Bosons with three-body repulsion on the diamond lattice at fixed chemical potential: moment bootstrap

Each site of the infinite diamond lattice holds any number of bosons, n = b†b. A site has 4 neighbours.
H = −Σ_⟨ij⟩ (b_i†b_j + h.c.) + 10 Σ n_i(n_i − 1) + (10/3) Σ n_i(n_i − 1)(n_i − 2) − 8 Σ n_i.
Bound e, the lowest energy per site over all particle numbers.

Bounds and proved ranges are rounded outwards (lower ends down, upper ends up). Gaps come from the rounded bounds.

For a first lower bound, dropping (b_i − b_j)†(b_i − b_j) ≥ 0 from every bond leaves 10n(n − 1) + (10/3)n(n − 1)(n − 2) − 12n on each site. For n = 0, 1, 2, … this convex function starts 0, −12, −4, 44, so e ≥ −12.

Trial states give the upper bounds −8.064 from a mean-field product with ⟨n⟩ = 1.00 and |⟨b⟩| = 0.46; −8.169 from a product of clusters of 4 sites. A pair gas starts from n = 1 everywhere, with energy −8. Exciting a bond to the normalized first-order correction to its two sites costs Δ = 20, with matrix element τ = 2. Let ψ be the square root of a distribution that excites disjoint bonds with weight y² each, y = 0.094. As ψ ≥ 0 and no off-diagonal element of H is positive, other hops can be dropped, and a bond that is excited with probability w adds at most w(Δ − 2τ/y). The monomer–dimer recursion gives w ≥ 0.008326. With 2 bonds per site that adds at most −0.375, so e ≤ −8.375.

The bootstrap works with the moments of a large periodic lattice's ground state, which stays a ground state when averaged over the space group, complex conjugation and the global phase. Let 1 be a neighbour of site 0, and average over the choices. Then
e = −8⟨n⟩ + 10⟨b†²b²⟩ + (10/3)⟨b†³b³⟩ − 4⟨b₀†b₁⟩.
Minimizing this under constraints that the ground state obeys gives a lower bound. For any operators O, the matrix ⟨O†O′⟩ is positive (positivity), and ⟨[H, O]⟩ = 0 (stationarity). As no O can lower the energy, the matrix G(O, O′) = ½⟨O†[H, O′] + O′†[H, O]⟩ is positive too (stability). For example,
G(b, b) = 8⟨n⟩ − 20⟨b†²b²⟩ − 10⟨b†³b³⟩ + 4⟨b₀†b₁⟩
G(b†, b†) = −8 + 32⟨n⟩ + 50⟨b†²b²⟩ + 10⟨b†³b³⟩ − 4⟨b₀†b₁⟩
G(n, n) = 4⟨b₀†b₁⟩
G(b², b²) = −4⟨b†²b²⟩ − 60⟨b†³b³⟩ − 20⟨b†⁴b⁴⟩ + 8⟨b₀†²b₀b₁⟩
G(b†b², b†b²) = −12⟨b†²b²⟩ − 92⟨b†³b³⟩ − 70⟨b†⁴b⁴⟩ − 10⟨b†⁵b⁵⟩ + 8⟨b₀†²b₀b₁⟩ + 4⟨b₀†³b₀²b₁⟩
G(b†², b†²) = 8 + 376⟨n⟩ + 604⟨b†²b²⟩ + 220⟨b†³b³⟩ + 20⟨b†⁴b⁴⟩ − 16⟨b₀†b₁⟩ − 8⟨b₀†²b₀b₁⟩
G(b, b†b²) = −12⟨b†²b²⟩ − 40⟨b†³b³⟩ − 10⟨b†⁴b⁴⟩ + 4⟨b₀†²b₀b₁⟩

The first rung is positivity for the operators 1, b₀², b₀³, and b, b† and n on site 0 and its 4 neighbours. Later rungs add stationarity and stability, which grow with the moments in use, and these groups of operators with their adjoints (not counting any that the first rung has):
hops (8 operators): b_i†b_j, n_j on bonds at site 0
far (24 operators): b within two steps
two-step (36 operators): b_i†b_k for two-step paths that contain site 0
cubics (42 operators): b_i, n_i b_i, n_i b_j, b_i†b_j² on the hops' bonds
pairs (17 operators): b_i², b_i b_j there
quartics (25 operators): b_i†²b_i², b_i†²b_i b_j, n_i n_j there
integers: ⟨O†(n₀ − m)(n₀ − m − 1)O′⟩ is positive, for m = 0…3 and O of degree 2 or less
Each dual certificate is checked in interval arithmetic. Its residual is controlled by a priori bounds ⟨b†ᵏbᵏ⟩ ≤ 1.6, 0.97, 0.32, 0.17, … for k = 1, 2, …, which follow from G(bᵏ, bᵏ) ≥ 0.

Each row keeps the earlier constraints. Where there was a choice, the first column shows the gap that each candidate would leave, and the best was taken. Gaps to −8.375 are relative to the size of the best trial state's retained hopping energy, which is 0.709.
gap if added | added | moments | largest matrix | e ≥ | gap | seconds (other candidates excluded)
– | first rung | 7 | 6 | −12.101 | 526% | 0.03
– | stationarity and stability | 13 | 6 | −12.101 | 526% | 0.03
hops 161%, far 526%, two-step 304%, cubics 93%, pairs 526%, quartics 455%, integers 511% | cubics | 36 | 26 | −9.032 | 93% | 0.05
hops 53%, far 85%, two-step 72%, pairs 93%, quartics 62%, integers 73% | hops | 52 | 26 | −8.753 | 53% | 0.05
far 47%, two-step 49%, pairs 53%, quartics 47%, integers 51% | quartics | 87 | 39 | −8.707 | 47% | 0.1
far 37%, two-step 38%, pairs 46%, integers 46% | far | 111 | 39 | −8.635 | 37% | 0.1
two-step 28%, pairs 36%, integers 33% | two-step | 165 | 75 | −8.570 | 28% | 0.3
pairs 26%, integers 27% | pairs | 169 | 75 | −8.562 | 26% | 0.3
– | integers | 175 | 75 | −8.560 | 26% | 0.5
The last rung has 9 stationarity equations. Its gap is 38% without hops, 36% without cubics, 36% without far, 34% without stability, 31% without two-step, 31% without quartics, 27% without pairs and still 26% without integers or without stationarity.

Some optimal moments of the first and last rungs follow. They are uncertified, and quantities at an optimum use their unrounded values. Extremizing a moment on the last rung, with the energy held below the best trial state's, proves a range for it. A dash marks a first-rung moment that isn't in e.
moment | first rung | last rung | proved range
⟨n⟩ | 1.10 | 1.00 | 0.92 to 1.09
⟨b†²b²⟩ | 0.11 | 0.09 | 0.02 to 0.25
⟨b₀†b₁⟩ | 1.10 | 0.36 | 0.16 to 0.57
⟨n₀n₁⟩ | – | 0.99 | 0.83 to 1.15
⟨b†³b³⟩ | 0.000 | 0.0003 | −0.001 to 0.021
The bounds leave open whether the density is exactly 1. In all, −8.560 ≤ e ≤ −8.375. Fitted to the last rung's moments, the operator A ≈ b₀ + 5.03n₀b₀ − 1.03 Σ_j b_j + 0.43n₀ Σ_j b_j − 0.32 Σ_j n_j b_j has ⟨A†A⟩ = 0.057 before rounding, against 1.0 for its first term alone, so its square is a nearly tight constraint.

With stationarity, stability, cubics, hops and quartics added, at other chemical potentials:
coefficient of Σ n | e ≥ | trial state's e | ⟨n⟩
2 | −0.53 | −0.34 | 0.17 to 0.57
−3 | −3.90 | −3.43 | 0.62 to 1.04
−13 | −14.13 | −13.39 | 0.95 to 1.50
−18 | −21.02 | −19.68 | 1.11 to 1.80